Two bosons and an impurity in a one-dimensional trap

Two identical bosons A of mass 2 and an atom B of mass 1 move on a continuous line, each in a harmonic trap with ħ = ω = 1. Pairs repel by gδ(x − x′), with g(AA) = 1 and g(AB) = 5. E is the lowest level of even parity of the internal motion, without the centre of mass's ½.

Bounds are rounded outwards (lower ones down, upper ones up). Gaps come from the printed numbers.

In mass-scaled coordinates this is a plane oscillator, where a pair of reduced mass μ makes a δ line of strength γ = g√μ: 1√1 = 1.0000 for AA and 5√(2/3) = 4.0825 for AB. Each ordering fills a wedge of angle φ, with cos²φ = 1 × (2/3)/2² = 1/6 (65.905°) for AAB and cos²φ = (2/3) × (2/3)/1² = 4/9 (48.190°) for ABA. Free levels are 1, 3, 3, 5, 5, 5, 7, 7, …, and hard cores on all three pairs give 1 + 180°/65.905° in AAB, so 1 ≤ E ≤ 3.732.

In the free state with (0, 0) quanta along and across AA, √π V = 1.0000 + 2 × 4.0825 ≈ 9.165, so first order estimates 1 + 9.165/√π = 6.171, beyond even the hard-core value.

Weinstein weakens each line by letting it act on only n Hermite modes. With G their free resolvent, each negative eigenvalue of 1/γ + G(ε) is a level lifted above ε. Take ε = 2.27 and the mode exp(−x²/2), which leaves 1.77 for the motion across. On one line G = Γ(−0.635)/2Γ(−0.135) = 0.23587. Between lines √π G = Σⱼ C(2j, j) 4⁻ʲ cos²ʲφ/(2j + 1 − ε):
AA and AB: −1/1.27 + (1/12)/0.73 + (1/96)/2.73 + (5/3456)/4.73 + 0.000211/6.73 + …, so the whole series gives G = −0.37749
AB and the other AB: −1/1.27 + (2/9)/0.73 + (2/27)/2.73 + (20/729)/4.73 + (70/6561)/6.73 + …, so G = −0.25260.
On AA and the normalized sum of the AB modes (whose coupling to AA gains √2), 1/γ + G = [[1.00000 + 0.23587, −0.53385], [−0.53385, 0.24495 + 0.23587 − 0.25260]], with eigenvalues −0.0020 and 1.47. Of one free level under 2.27, none can stay, so E ≥ 2.27. At 2.32, [[1.283, −0.503], [−0.503, 0.306]] lifts zero of one, too few.

Rayleigh–Ritz with polynomials in each wedge's polar coordinates gives upper bounds. Gaps are relative to the shift from 1, about 1.65.
n | trial functions | lower | upper | gap | time
1 | 6 | 2.27 | 2.76 | 30% | 80 ms
2 | 15 | 2.619 | 2.653 | 2.1% | 0.10 s
4 | 45 | 2.6463 | 2.6516 | 0.32% | 0.11 s
8 | 91 | 2.6502 | 2.6515 | 0.079% | 0.14 s
16 | 191 | 2.65111 | 2.65148 | 0.022% | 0.26 s
32 | 305 | 2.65135 | 2.65148 | 0.0079% | 0.61 s
So 2.65135 ≤ E ≤ 2.65148. Eight modes give 2.176 without AA (whose trial ⟨V⟩ is 0.330) and 1.392 without AB (whose trial ⟨V⟩ is 0.222).

The same methods enclose the other low levels of this symmetry.
level | free | bounds (lower at n = 8) | all cores hard
second | 3 | [4.153332, 4.153429] | 1 + 180°/48.190° ≈ 4.735 in ABA
third | 3 | [4.5390, 4.5429] | 3 + 180°/65.905° ≈ 5.731 in AAB
fourth | 5 | [5.346888, 5.346913] | 1 + 360°/65.905° ≈ 6.462 in AAB
fifth | 5 | [6.08181, 6.08215] | 3 + 180°/48.190° ≈ 6.735 in ABA
sixth | 5 | [6.4535, 6.4617] | 5 + 180°/65.905° ≈ 7.731 in AAB

Scaling all couplings:
g(AA), g(AB) | lower at n = 16 | upper
0.1, 0.5 | 1.434626 | 1.434653
0.5, 2.5 | 2.25765 | 2.25797
2, 10 | 3.01524 | 3.01551
10, 50 | 3.548907 | 3.548948